Barta's bound for the Heisenberg model on a 14-site fragment of the honeycomb lattice

For 14 spins 1/2, H = Σ Sᵢ·Sⱼ over 15 bonds: 1–3, 2–3, 2–5, 3–6, 4–5, 5–8, 6–7, 6–9, 7–10, 8–9, 9–12, 10–11, 10–13, 12–13, 12–14. Bound the lowest energy E with total Sᶻ = 0, and the step from E to the lowest energy with Sᶻ = 1.

Bounds are rounded outwards (lower ones down, upper ones up) unless marked “about”. Errors and the step's range come from the printed bounds.

Rotating the sublattice {1,2,4,6,8,10,12} by π about z (Marshall) makes every exchange element −1/2, so E ≥ min Hψ/ψ for any ψ > 0 on the 3432 configurations with 7 spins down. By Lieb–Mattis the ground state has spin (7 − 7)/2 = 0, so E is its energy. If a counts antiparallel bonds, ψ = 1 has Hψ/ψ = 3.75 − a. As a is at most 15 and averages 15×2×7×7/(14×13) = 105/13, −11.25 ≤ E ≤ −4.326.

Take ψ = tᵃ with t = 1.37. Exchanging an antiparallel bond's spins adds −½t^(the change in a) to the diagonal energy. The worst configuration at each a:
a | configurations | down spins of the worst | Hψ/ψ
15 | 2 | {1,2,4,6,8,10,12} | −3.75 − ½(4t⁻² + 8t⁻³ + 3t⁻⁴) ≥ −6.797
13 | 16 | {2,3,4,6,8,10,12} | −2.75 − ½(t² + 2t⁻¹ + 4t⁻² + 5t⁻³ + t⁻⁴) ≥ −6.599
12 | 84 | {1,2,4,7,8,10,12} | −2.25 − ½(t³ + 2 + 3t⁻¹ + 3t⁻² + 3t⁻³) ≥ −7.014
11 | 222 | {1,2,4,7,9,10,12} | −1.75 − ½(2t + 5 + 4t⁻¹) ≥ −7.080
10 | 452 | {1,2,5,7,8,10,12} | −1.25 − ½(t³ + t² + 2t + 2 + t⁻¹ + 2t⁻² + t⁻³) ≥ −6.937
9 | 660 | {2,4,6,7,9,11,12} | −0.75 − ½(t³ + t² + 2t + 3 + 2t⁻¹) ≥ −6.575
8 | 684 | {2,3,4,6,9,11,12} | −0.25 − ½(2t³ + 2t² + 2t + 2) ≥ −7.069
7 | 606 | {1,3,4,6,9,11,12} | 0.25 − ½(3t³ + 2t² + t + 1) ≥ −6.669
6 | 412 | {1,4,5,7,8,10,13} | 0.75 − ½(4t³ + 2t²) ≥ −6.270
5 | 228 | {1,3,4,6,7,10,13} | 1.25 − ½(t⁴ + 2t³ + 2t²) ≥ −4.960
4 | 48 | {1,3,4,6,7,10,11} | 1.75 − ½(t⁴ + 2t³ + t²) ≥ −3.522
3 | 18 | {1…7} | 2.25 − ½(t⁴ + 2t³) ≥ −2.083
So E ≥ −7.080. Raising t worsens the row a = 8, and lowering it a = 11. Numerically, those values of a hold 3.6% and 21% of the true state's weight.

For comparison, H is the sum of the stars of 1, 2 and 3 bonds around {1,2,4,6,8,10,12}, with the minima −(1 + 2)/4, −(2 + 2)/4 and −(3 + 2)/4, so E ≥ −2×0.75 − 2×1 − 3×1.25 = −7.25.

The eigenvector certifies −6.05209 ≤ E ≤ −6.05208. Barta's and Rayleigh's bounds, each optimized, with parameters counted after symmetry and errors relative to that upper end:
  tᵃ (1 parameter): −7.080 (17%) and −5.839 (3.5%)
  a factor per bond (8 parameters): −6.583 (8.8%) and −5.927 (2.1%)
  + pairs at distance 2 (19 parameters, 0.2 s): −6.482 (7.1%) and −5.966 (1.4%)
  + all pairs (42 parameters, 0.4 s): −6.273 (3.7%) and −6.004 (0.79%)
Rayleigh's best t is about 1.553, and at its unrounded value Barta's bound is about −9.2.

With 6 spins down, such functions give [−6.231, −5.934]. So by them alone the singlet–triplet gap lies between −6.231 + 6.004 = −0.227 and −5.934 + 6.273 = 0.339, which doesn't even show its sign. That sector's eigenvector certifies [−5.97767, −5.97766], and the two eigenvectors narrow the difference to [0.07441, 0.07443].